Delsarte–Yudin bounds for 124 particles on the sphere S² with the Riesz repulsion 1/r^(3/2)

N = 124 classical particles lie on the unit sphere in ℝ³, and r is the chord between two. The energy E sums 1/r^(3/2) over all 7626 pairs, and E₀ is its minimum.

Bounds are rounded outwards (lower ones down, upper ones up). Gaps come from the printed bounds, and shares of the gap are rounded so that they add up.

With t = x·y = 1 − r²/2, a pair has f(t) = 1/(2 − 2t)^(3/4). The zonal polynomials of S² are P₁ = t, P₂ = (3t² − 1)/2, P₃ = (5t³ − 3t)/2, P₄ = (35t⁴ − 30t² + 3)/8, P₅ = (63t⁵ − 70t³ + 15t)/8, P₆ = (231t⁶ − 315t⁴ + 105t² − 5)/16, … By the addition theorem, each structure factor S_k = 1 + (1/62) Σ_pairs P_k(t) is a sum of squares. For h = Σ c_k P_k,
E = 7688 c₀ − 62 h(1) + Σ_pairs (f − h) + 62 Σ_(k≥1) c_k S_k,
so E₀ ≥ 7688 c₀ − 62 h(1) if h ≤ f and c₁, c₂, … ≥ 0.

Where should h touch f? The uniform moments are ⟨t^j⟩ = 0, 1/3, 0, 1/5, 0, 1/7, 0, 1/9, 0, … If S₁ to S_m vanished, a particle's 123 partners would have Σ t^j = 124⟨t^j⟩ − 1 = −1, 121/3, −1, 119/5, −1, 117/7, −1, 115/9, −1, … up to j = m. Rule m, the Gauss or Radau quadrature for these sums, puts w partners at each root t of a polynomial. As f's derivatives are nonnegative, its Hermite interpolant there is an h ≤ f. Each has c_k ≥ 0, and proves E₀ ≥ 62 Σ w f. The last column is the rule's own 1 + Σ w P_(m+1)(t), which no real configuration can make negative. The table skips some m, and its entries are calculated from the unrounded t and w.
m | polynomial | t (w) | f(t) | lower bound | S_(m+1)
1 | 123t + 1 | −0.008 (123) | 0.5910 | 4506 | −60
2 | (t + 1)(183t − 59) | −1 (30.74), 0.322 (92.26) | 0.3536, 0.7962 | 5227 | −67
3 | 180t² + 3t − 59 | −0.581 (61.48), 0.564 (61.52) | 0.4217, 1.109 | 5836 | −46
4 | (t + 1)(295t² − 112t − 59) | −1 (13.66), −0.296 (63), 0.676 (46.34) | 0.3536, 0.4895, 1.384 | 6186 | −49
5 | 575t³ + 15t² − 339t − 3 | −0.777 (34.14), −0.009 (54.63), 0.759 (34.23) | 0.3864, 0.5907, 1.731 | 6491 | −38
7 | 945t⁴ + 35t³ − 795t² − 15t + 78 | −0.862 (21.36), −0.346 (40.05), 0.327 (40.06), 0.844 (21.53) | 0.3730, 0.4757, 0.8005, 2.400 | 6867 | −33
13 | degree 7 | −0.950 (7.91), −0.745 (17.09), −0.414 (23.33), −0.014 (25.55), 0.386 (23.36), 0.718 (17.21), 0.927 (8.54) | 0.3604, 0.3916, 0.4584, 0.5882, 0.8571, 1.535, 4.241 | 7312.9 | −23
19 | degree 10 | −0.976 (3.85), −0.874 (8.65), …, 0.609 (14), 0.808 (10.43), 0.941 (6.05) | 0.3568, 0.3712, …, 1.203, 2.047, 4.989 | 7380.02 | −3.0
20 | degree 11 | −1 (0.77), −0.954 (4.84), …, 0.612 (13.85), 0.808 (10.37), 0.941 (6.04) | 0.3536, 0.3598, …, 1.208, 2.051, 4.992 | 7380.19 | 14
At m = 21, the rule has a root outside (−1, 1). Rule 20 has S₂₂ = 17, S₂₃ = −14, S₂₄ = −1.0, S₂₅ = 0.12, S₂₆ = −1.0.

For an explicit h of degree 5, round the nodes to −0.8, −0.8, 0, 0, 0.8, 0.8 (doubled where h is tangent). Calculated unrounded and shown to 5 decimals, f's divided differences are
order 0: 0.38262, 0.38262, 0.5946, 0.5946, 1.98818, 1.98818
order 1: 0.15943, 0.26497, 0.44595, 1.74197, 7.45566
order 2: 0.13193, 0.22622, 1.62002, 7.14212
order 3: 0.11786, 0.87112, 6.90263
order 4: 0.47079, 3.76969
order 5: 2.06182
h = 0.38262 + 0.15943(t + 0.8) + 0.13193(t + 0.8)² + 0.11786(t + 0.8)²t + 0.47079(t + 0.8)²t² + 2.06182(t + 0.8)²t²(t − 0.8)
= 0.5946 + 0.44595t − 0.43383t² − 0.44844t³ + 2.12024t⁴ + 2.06182t⁵
= 0.87404 + 1.06052 P₁ + 0.92234 P₂ + 0.73699 P₃ + 0.48463 P₄ + 0.26182 P₅.
Here f − h = (t + 0.8)²t²(t − 0.8)² f⁽⁶⁾(ξ)/720 ≥ 0, h(1) = 4.34034 and E₀ ≥ 6450.

Rule 20 violates S₂₃ ≥ 0. Linear programs go further, with h ≤ f proved in interval arithmetic.
degree | k > 20 held at S_k ≈ 0 | nearest shells t (w) with w ≥ 0.01, uncertified | lower bound | next S_k ≤ −0.002 (k ≤ 50) | seconds
23 | 23 | 0.612 (13.8), 0.808 (10.35), 0.941 (6.04) | 7380.22 | S₂₄ = −13 | 0.2
24 | 23, 24 | 0.613 (13.69), 0.809 (10.32), 0.941 (6.03) | 7380.28 | S₂₅ = −13 | 0.2
25 | 23, 24, 25 | 0.618 (13.18), 0.809 (10.22), 0.941 (6.02) | 7380.49 | S₂₆ = −8.2 | 0.2
26 | 23, 24, 25, 26 | 0.623 (12.54), 0.81 (10.14), 0.942 (6.01) | 7380.58 | S₂₇ = −11 | 0.2
50 | 22, 23, 24, 25, 26, 27, 28, 29, 30, 31, 32, 33, 34, 35, 38, 39, 40, 44, 45, 46, 47, 48, 49, 50 | 0.775 (5.56), 0.83 (5.62), 0.942 (5.88) | 7381.90 | – | 0.4

The best of 806 numerical descents has, numerically, the point group D2, 32 kinds of site and the Delaunay coordinations 5 (×12), 6 (×112), with t from −1 to 0.950. Its verified energy gives 7381.90 ≤ E₀ ≤ 7386.11. Random positions average 10785, so the correlation energy (the amount that the upper bound saves) is 3399. Relative to the correlation energy, the gap is 85% at degree 1, 64% at 2, 46% at 3, 35% at 4, 26% at 5, 15% at 7, 2.2% at 13, 0.18% at 19, 0.17% at 20, 0.17% at 23, 0.17% at 24, 0.17% at 25, 0.16% at 26 and 0.12% at 50.

Of the remaining gap of 4.21, Σ (f − h) supplies 48.1% (all shares are uncertified, and from unrounded values). Here the trial's pairs are assigned to the relaxed optimum's nearest shell in t, for the first 7 of 23:
r | partners, relaxed | partners, trial | share of gap
0.340 | 5.88 | 5.9 | 44.4%
0.583 | 5.62 | 5.65 | 3.0%
0.671 | 5.56 | 5.74 | 0.4%
0.873 | 10.3 | 9.87 | 0.2%
0.979 | 4.96 | 5.52 | under 0.1%
1.088 | 1.73 | 3.32 | under 0.1%
1.146 | 11.7 | 8.97 | under 0.1%
The S_k supply 51.9%, with 36.1% from those that the next table leaves out. Forbidding P_k at degree 50 adds the last column to the relative gap. A 0 means zero within the solvers' tolerance.
k | c_k | relaxed S_k | trial S_k | share of gap | loss
1 | 1.52 | 0 | 0 | 0% | 123%
2 | 1.61 | 0 | 2.6×10⁻⁵ | 0.1% | 76%
18 | 0.0128 | 0 | 0.075 | 1.4% | 0.15%
19 | 0.00361 | 0 | 0.80 | 4.3% | 0.033%
20 | 0 | 5.1 | 8.4 | 0% | 0
21 | 0 | 12 | 4.6 | 0% | 0
22 | 0.00193 | 0 | 1.8 | 5.2% | 0.0015%
23 | 0.00449 | 0 | 0.72 | 4.8% | 0.028%

No slack term can exceed the gap, so a ground state has every r ≥ 0.16 (by interval bounds on the last f − h; the trial's least is 0.315) and S₁ ≤ 4.21/(62c₁) ≤ 0.045, or |Σx| ≤ 2.4.